Closed-walk bounds for the Γ-matrix Kitaev model on a partly triangle-decorated star lattice, K = (1, 1, 1)

Spins 3/2, each with five anticommuting Hermitian matrices Γ that square to 1, sit on the infinite star lattice with an extra site joined to both ends of each bond of one kind. Its 2D cell has twelve sites (A1 to A6, B1 to B6), and A5(0,−1) is A5 shifted by (0,−1) cells. Each cell's 21 bonds form three symmetry classes:
class 1, K₁ = 1: A1–A2, A1–A3, A2–A3, A4–A5, A4–A6, A5–A6 (original bonds, making triangles)
class 2, K₂ = 1: A1–B1, A1–B4, A2–B1, A2–B2, A3–B2, A3–B4, A4–B3, A4–B5, A5–B3, A5–B6, A6–B5, A6–B6 (making hexagons)
class 3, K₃ = 1: A1–A5(0,−1), A2–A4, A3–A6(−1,0) (original bonds, making dimers)
A site uses a different Γ for each of its bonds in H = Σ K ΓᵢΓⱼ. Bound the ground-state energy per site, e, without assuming a flux sector.

Bounds are rounded outwards (lower ones down, upper ones up), and any percentage after “over” down. Gaps come from the printed bounds.

Kitaev's mapping turns H into free Majorana fermions with conserved bond signs uᵢⱼ = −uⱼᵢ = ±1. For the best signs, e = −⟨|ε|⟩/2, averaged over the eigenvalues ε of Mᵢⱼ = iKuᵢⱼ. Row sums show |ε| ≤ 5. The moments μₙ = ⟨εⁿ⟩ count closed walks, and odd loops cancel against their reverses. Let w₁, w₂ be the mean product of iu around these loops, from −1 (π flux) to 1:
w₁: A1–A2–A3–B4, six squares a cell
w₂: A1–B1–A2–B2–A3–B4, two hexagons a cell
With ΣK² = 5 at A1 and 2 at B1,
  μ₂ = 7/2
  μ₄ = 51/2 + 4w₁
  μ₆ = 443/2 + 72w₁ + 2w₂
  μ₈ = 4155/2 + 984w₁ + 32w₂ + 16v
where −1 ≤ v ≤ 1 averages the six further loops a cell that 8 steps can trace.

Cauchy–Schwarz gives e ≥ −√μ₂/2 ≥ −0.9355. An even polynomial that touches t = |ε| from above at 1 and 3 uses more:
  171 + 235t² − 23t⁴ + t⁶ − 384t = (t − 1)²(t − 3)²(19 + 8t + t²) ≥ 0.
Averaging gives 384⟨|ε|⟩ ≤ 1257/2 − 20w₁ + 2w₂, which is at most 1301/2, at w₁ = −1 and w₂ = 1. So e ≥ −1301/1536 > −0.8471.

For a trial sector, take u = 1 along each bond as listed, but −1 on A1–A2, A2–A3 and A4–A6, repeated in every cell. Then w₁ = −1 and w₂ = 1, and this sector has μ₄ = 43/2 and μ₆ = 303/2. Hölder's inequality gives e ≤ −√(μ₂³/μ₄)/2 ≤ −0.7060, and polynomials under |ε| of degree 8, 12 and 60 give −0.7625, −0.7771 and −0.8088. An uncertified band sum is −0.8089.

Any even polynomial above |ε| on [0, 5] bounds e from below once every loop is given its worst flux. A linear program picks one of each degree, and Sturm's theorem checks it. The last two columns describe the uncertified optimum, and like the gap they use the loop relations.
degree | loop types | e ≥ | with loop relations | relative gap to −0.8088 | touches at t | w₁, w₂
2 | 0 | −0.9355 | −0.9355 | 16% | 1.9 | –
4 | 1 | −0.9079 | −0.9079 | 12% | 1.8, 5.0 | −1
6 | 2 | −0.8402 | −0.8402 | 3.9% | 1.0, 2.7 | −1, 1
8 | 3 | −0.8389 | −0.8365 | 3.4% | 1.0, 2.7, 5.0 | −1, 1
10 | 7 | −0.8197 | −0.8194 | 1.3% | 0.7, 2.1, 2.9 | −0.93, 1
12 | 10 | −0.8181 | −0.8177 | 1.1% | 0.6, 2.1, 2.9, 5.0 | −0.95, 1
14 | 32 | −0.8176 | −0.8117 | 0.36% | 0.5, 1.8, 2.6, 3.1 | −0.97, 1
The 429 loop relations at degree 14 are among the linear inequalities that follow when two loops' signs fix that of a third.

The best lower bound is the table's entry for degree 14 with loop relations, from a separate polynomial that isn't printed. So −0.8117 ≤ e ≤ −0.8088. At degree 14 with the loop relations, w₁ ≥ −0.71 would force e ≥ −0.8086, so over 85% of those squares have π flux; and w₂ ≤ 0.78 would force e ≥ −0.8086, so over 89% of those hexagons have zero flux.